A ring of 22 squares around 2/5 of a flux quantum

A B C D E F
G H ○ ○ I J
K ○ ○ ○ L M
N O P Q R S
T U V · · ·

A flux f = 2/5 threads the hole ○, and the lettered unit squares are field-free, with Neumann walls. Bound the lowest eigenvalue λ₁ of the continuum magnetic Laplacian.

Bounds, including those on the difference between two levels, are rounded outwards (lower ones down, upper ones up). Gaps and that difference come from the printed bounds.

For an upper bound, let ψ have constant modulus, and let its phase change only across the strips from the hole to the outside: C, D, K and Q of length 1; BH, GH, IJ, LM, OU and PV of length 2. They cross at right angles in H, and add like resistors, to Σ1/length = 7, so λ₁ ≤ (4π/5)²/(22×7) ≤ 0.0411.

From below, split ψ into its means on the squares and a remainder, which costs at least π². That gives 1/λ₁ ≤ 1/a + 1/π², where a is the lowest level of the squares' graph Laplacian, with the phase 4π/5 on NO and TU. Less 0.0249, that matrix has these Gaussian pivots:

square | neighbours | diagonal | pivot
A | B G | 1.9751 | 1.975
B | A C H | 2.9751 | 2.469
C | B D | 1.9751 | 1.570
D | C E | 1.9751 | 1.338
E | D F I | 2.9751 | 2.228
F | E J | 1.9751 | 1.526
G | A H K | 2.9751 | 2.320
H | B G | 1.9751 | 0.672
I | E J L | 2.9751 | 2.362
J | F I M | 2.9751 | 1.585
K | G N | 1.9751 | 1.058
L | I M R | 2.9751 | 2.345
M | J L S | 2.9751 | 1.546
N | K O T | 2.9751 | 2.010
O | N P U | 2.9751 | 2.477
P | O Q V | 2.9751 | 2.571
Q | P R | 1.9751 | 1.586
R | L Q S | 2.9751 | 1.702
S | M R | 1.9751 | 0.208
T | N U | 1.9751 | 1.323
U | O T V | 2.9751 | 1.318
V | P U | 1.9751 | 0.0018

All 22 are positive, so a > 0.0249 and λ₁ ≥ 0.0248. On Crouzeix–Raviart triangles of diameter h:

h | edges | Liu's bound | linear Ritz | gap/Ritz | time
1 | 148 | 0.0268 | 0.0319 | 16% | 40 ms
1/2 | 560 | 0.0280 | 0.0301 | 7.0% | 50 ms
1/4 | 2176 | 0.02861 | 0.02941 | 2.7% | 90 ms
1/8 | 8576 | 0.02884 | 0.02916 | 1.1% | 0.5 s

Given Liu's bound on a higher level, Lehmann–Goerisch with quartic elements encloses two.

f | graph bound | given | λ₁ | λ₂ | strips' bound
1/10 | 0.00159 | λ₃ ≥ 0.216 | 0.001858 to 0.001859 | 0.1364 to 0.1365 | π²/3850 ≤ 0.00257
1/5 | 0.00637 | λ₃ ≥ 0.241 | 0.007407 to 0.007408 | 0.1126 to 0.1127 | 2π²/1925 ≤ 0.0103
3/10 | 0.0141 | λ₃ ≥ 0.266 | 0.01655 to 0.01656 | 0.08848 to 0.08849 | 9π²/3850 ≤ 0.0231
2/5 | 0.0248 | λ₃ ≥ 0.284 | 0.02899 to 0.02900 | 0.06661 to 0.06662 | 8π²/1925 ≤ 0.0411
9/20 | 0.0308 | λ₃ ≥ 0.289 | 0.03595 to 0.03596 | 0.05726 to 0.05727 | 81π²/15400 ≤ 0.0520
1/2 | 0.0346 | λ₃ ≥ 0.291 | 0.04045 to 0.04047 | 0.05194 to 0.05196 | π²/154 ≤ 0.0641

At f = 1/2 they avoid crossing by 0.0114 to 0.0116, and the lower quartic state has these probabilities, in percent and uncertified:

 0.2 <0.1  0.5  2.4  4.8  6.0
 0.5  0.2    ○    ○  6.1  6.6
 2.0    ○    ○    ○  7.3  7.4
 4.1  5.3  6.5  7.3  7.7  7.9
 5.1  5.7  6.4    ·    ·    ·